24 + 10 unequal charges on the sphere S² with the Gaussian core exp(−3r²)

34 classical particles lie on the unit sphere in ℝ³: 24 of kind A with charge q = 1 and 10 of kind B with charge q = 10. A pair at chord distance r has the energy qq′ times exp(−3r²). Enclose the lowest total energy E₀.

Bounds are rounded outwards (lower ones down, upper ones up). Unless stated otherwise, gaps come from the printed bounds.

With t = x·y = 1 − r²/2, two unit charges have f(t) = exp(6t − 6). The zonal polynomials of S² are P₁ = t, P₂ = (3t² − 1)/2, P₃ = (5t³ − 3t)/2, P₄ = (35t⁴ − 30t² + 3)/8, … By the addition theorem, Σ_ij z_i z_j P_k(t_ij) ≥ 0 for any weights z.

First take z = q. Then any h = Σ c_k P_k ≤ f with c₁, c₂, … ≥ 0 gives E₀ ≥ [15376c₀ − 1024h(1)]/2, as Σq = 124 and Σq² = 1024. That is the Delsarte–Yudin problem for M = 961/64 ≈ 15.016 equal particles. If their low multipoles vanished, a particle's partners would have Σ t^j = M⟨t^j⟩ − 1, with the uniform average ⟨t^j⟩, that is −1, 4.0052, −1, 2.0031, −1, 1.1451, … The best h of degree m touches f at the nodes t of their Gauss or Radau rule, with weights w, and proves 512 Σ w f. The table uses the unrounded t and w.
m | t (w) | f(t) | lower bound
1 | −0.071 (14.02) | 0.001616 | 11
2 | −1 (3.44), 0.231 (10.57) | 6.144×10⁻⁶, 0.009906 | 53
3 | −0.621 (6.75), 0.439 (7.26) | 5.974×10⁻⁵, 0.03460 | 128.9
4 | −1 (1.43), −0.385 (6.75), 0.519 (5.84) | 6.144×10⁻⁶, 0.0002456, 0.05583 | 167.7
5 | −0.835 (3.1), −0.216 (5.77), 0.553 (5.14) | 1.651×10⁻⁵, 0.0006779, 0.06828 | 181.6

A single h touches f at the same t for all pairs, whatever their charges. Instead give pairs of the kinds a and b their own h_ab = c_ab + Σ G_k[a, b] P_k ≤ f. If the matrices G_k are positive semidefinite, each multipole term T_k = ½ Σ_ij q_i q_j G_k[a_i, a_j] P_k(t_ij) is nonnegative, and E is a constant plus Σ_pairs qq′(f − h_ab) + Σ T_k. A certificate of degree 4, checked in interval arithmetic, is
h_AA = 0.0555 + 0.1945 P₁ + 0.2141 P₂ + 0.1867 P₃ + 0.1114 P₄
h_AB = 0.05516 + 0.1461 P₁ + 0.1547 P₂ + 0.1101 P₃ + 0.0462 P₄
h_BB = 0.045 + 0.1098 P₁ + 0.1118 P₂ + 0.0694 P₃ + 0.0224 P₄
The G_k pass an exact positivity test, with determinants 1.1×10⁻⁵, 4.3×10⁻⁶, 0.00083, 0.00036. The constant is qq′c_ab for each pair, less ½q² Σ_k G_k[a, a] for each particle:
E₀ ≥ 276 × 0.0555 + 2400 × 0.05516 + 4500 × 0.045 − 12 × 0.7067 − 500 × 0.3134 = 185.0216.

Semidefinite programs give the best certificates. The middle columns are the dual optimum's nearest shell with at least 0.05 partners, as t (partners), and are uncertified.
degree | A around A | A around B | B around B | lower bound | seconds
1 | 0.04 (23) | −0.029 (24) | −0.099 (9) | 12 | 0.05
2 | 0.389 (18.85) | 0.288 (17.45) | 0.19 (6.92) | 56 | 0.07
4 | 0.763 (14.38) | 0.582 (7.65) | 0.452 (4.32) | 185.3 | 0.1
7 | 0.894 (9.88) | 0.595 (4.96) | 0.482 (4.21) | 209.10 | 0.2
10 | 1 (1.91) | 0.577 (4.5) | 0.49 (4.2) | 210.51 | 0.3
16 | 1 (2.2) | 0.577 (4.5) | 0.49 (4.2) | 210.54 | 0.8
24 | 1 (2.14) | 0.577 (4.5) | 0.49 (4.2) | 210.54 | 0.98

The best of 800 numerical descents has its nearest pairs in these ranges (up to four in a row).
pairs | t (partners) | energy of all such pairs
A around A | 1 to 0.98 (2.08), 0.91 to 0.77 (5.75), 0.69 to 0.54 (3.25), 0.45 (0.75) | 57.480
A around B | 0.69 to 0.56 (5.7), 0.45 to 0.43 (0.5), 0.3 to 0.11 (3.5), 0.03 to 0.002 (0.9) | 70.021
B around B | 0.52 to 0.44 (3.8), −0.06 (0.2), −0.13 to −0.15 (0.4), −0.31 to −0.57 (3.4) | 85.464
So 210.54 ≤ E₀ ≤ 212.97. Relative to the upper bound, the gap is 15% with a single h of degree 5, and with matrices 94% at degree 1, 74% at 2, 13% at 4, 1.8% at 7, 1.2% at 10, 1.1% at 16 and 1.1% at 24.

From unrounded values, the last gap comes from f − h on AB pairs (31%), f − h on BB pairs (17%), f − h on AA pairs (15%), T₄ (9%) and other terms, each no larger (28% in all). In the degree-24 certificate, the top eigenvectors of G₁, G₂, …, times the charges, weight a B 7.83, 7.53, 6.86, 5.39, 3.31, 0.53, −2.18, −5.4 times as much as an A, against the charge ratio 10.